Sturmian bounds for H₆⁵⁺ as a piece of the diamond lattice

Nuclei 1–6, each of charge 1, are fixed at (0,0,2), (0,2,0), (1,1,1), (1,3,3), (2,2,2) and (3,3,1), in units of 2/√3. An electron in ℝ³, at distances r₁, …, r₆ from them, has H = −½Δ − 1/r₁ − … − 1/r₆ in atomic units. We enclose its ground energy E.

Bounds are rounded outwards (lower ones down, upper ones up), and the ratios Mv/v up for E's lower bound and down for its upper one. Gaps and percentages of −E come from the printed bounds.

The point group C₂ makes the sites within {1,6}, {2,4} and {3,5} equivalent. The table gives the distances Rᵢⱼ, the potential of the other charges Zⱼ, and ⟨H⟩ (rounded up) in each nucleus's own 1s orbital. Distances, overlaps and matrices are shown rounded, but used unrounded.
site | to 1 | to 2 | to 3 | to 4 | to 5 | to 6 | Σ Zⱼ/Rᵢⱼ | 1s energy
1 | 0 | 3.27 | 2 | 3.83 | 3.27 | 5.03 | 1.57 | −2.04
2 | 3.27 | 0 | 2 | 3.83 | 3.27 | 3.83 | 1.63 | −2.10
3 | 2 | 2 | 0 | 3.27 | 2 | 3.27 | 2.11 | −2.52
Site 3 gives E ≤ −2.52, and merging all 6 units of charge gives E ≥ −18.

In the inner product of −½Δ + k²/2, k/rᵢ = Σₙ Pᵢₙ/n, where Pᵢₙ projects on the n² Sturmians of shell n about site i (hydrogen orbitals, all with exponent k). So H ≥ −k²/2 exactly when K = Σ ZᵢPᵢₙ/n is at most k (Birman–Schwinger). Past shell N, replacing 1/n by 1/(N+1) raises K and gives a lower bound on E, while replacing it by 0 gives an upper bound. As Σₙ Pᵢₙ = 1, either leaves a finite matrix.

For N = 1, K ≤ 3 + ½Σ ZᵢPᵢ₁, and that sum's nonzero eigenvalues are those of Mᵢⱼ = S(Rᵢⱼ)Zⱼ, with the overlap S(R) = (1+kR)e^(−kR). For a positive v, the top one lies between the least and greatest (Mv)ᵢ/vᵢ (Collatz–Wielandt). At k = 3.55, S(2) = 0.0067 and the rest are under 0.0005. With v = 1 the greatest ratio is 1.021. So K ≤ 3 + 1.021/2 ≤ 3.55, and E ≥ −6.30125.
For the upper bound, K ≥ Σ ZᵢPᵢ₁. At k = 1.47, S(2) = 0.208, S(3.27) = 0.048, S(3.83) = 0.024 and S(5.03) = 0.0051. Here are M, with its columns summed over equivalent sites, and a v:
M | 1,6 | 2,4 | 3,5 | v | Mv/v
1 | 1.005 | 0.071 | 0.256 | 3 | 1.503
2 | 0.071 | 1.024 | 0.256 | 3 | 1.521
3 | 0.256 | 0.256 | 1.208 | 5 | 1.515
So K reaches 1.503 ≥ 1.47, and E ≤ −1.08045.

More shells, with k tuned, give these bounds in interval arithmetic. Only functions invariant under C₂ are needed, as the ground state is positive.
N | functions | tail 6/(N+1) | lower | upper | gap/(−E) | time
1 | 3 | 3 | −6.16 | −1.11 | 184% | 20 ms
2 | 15 | 2 | −3.70 | −1.63 | 76% | 20 ms
3 | 42 | 3/2 | −2.99 | −2.13 | 31% | 20 ms
4 | 90 | 6/5 | −2.82 | −2.49 | 12% | 30 ms
6 | 273 | 6/7 | −2.761 | −2.708 | 1.9% | 80 ms
8 | 612 | 2/3 | −2.750 | −2.729 | 0.77% | 0.4 s
12 | 1950 | 6/13 | −2.7447 | −2.7384 | 0.23% | 7.5 s
From N = 8 to 12 the gap falls like N^−3.0. The upper bound passes site 3's −2.52 by N = 6. An uncertified Ritz calculation in 294 Gaussians gives −2.7424.

A cut only misprices the weight beyond it. Here, uncertified, are the N = 12 trial state's weights ⟨Pᵢₙ⟩ in percent, the Gaussians' ⟨1/rᵢ⟩ = −∂E/∂Zᵢ, and the same derivative of the N = 2 lower bound.
site | n=1 | 2 | 3 | 4 | 5 | 6 | n>6 | ⟨1/rᵢ⟩ | at N=2
1 | 2.6 | 9.1 | 23.3 | 31.4 | 20.1 | 7.2 | 6.3 | 0.411 | 0.957
2 | 3.7 | 11.2 | 25.9 | 31.3 | 17.3 | 5.3 | 5.3 | 0.440 | 0.961
3 | 31.4 | 30.9 | 21.4 | 11.5 | 2.9 | 0.6 | 1.3 | 0.829 | 1.43
So ⟨−½Δ⟩ ≈ −2.742 + 2×0.411 + 2×0.440 + 2×0.829 ≈ 0.62. Cutting only some sites from 8 shells to 2 drops the lower bound from −2.750 to −3.028 for {1,6} (10% of −E), −3.008 for {2,4} (9.4%) and −2.820 for {3,5} (2.6%).

Multiplying every length by t, at N = 8, with the nuclear repulsion U ≥ 5.319/t:
t | E | gap/(−E) | E + U at least
0.25 | [−7.3527, −7.3462] | 0.088% | 13.9
0.5 | [−4.6226, −4.6128] | 0.21% | 6.01
0.75 | [−3.426, −3.411] | 0.44% | 3.66
1 | [−2.750, −2.729] | 0.77% | 2.56
1.25 | [−2.317, −2.287] | 1.3% | 1.93
1.5 | [−2.018, −1.976] | 2.1% | 1.52
2 | [−1.643, −1.562] | 5.2% | 1.01
E rises with t (Lieb–Simon), so each row's lower bound holds out to the next, starting from −18 at t = 0. That keeps E + U above hydrogen's −0.5 for all t ≤ 2.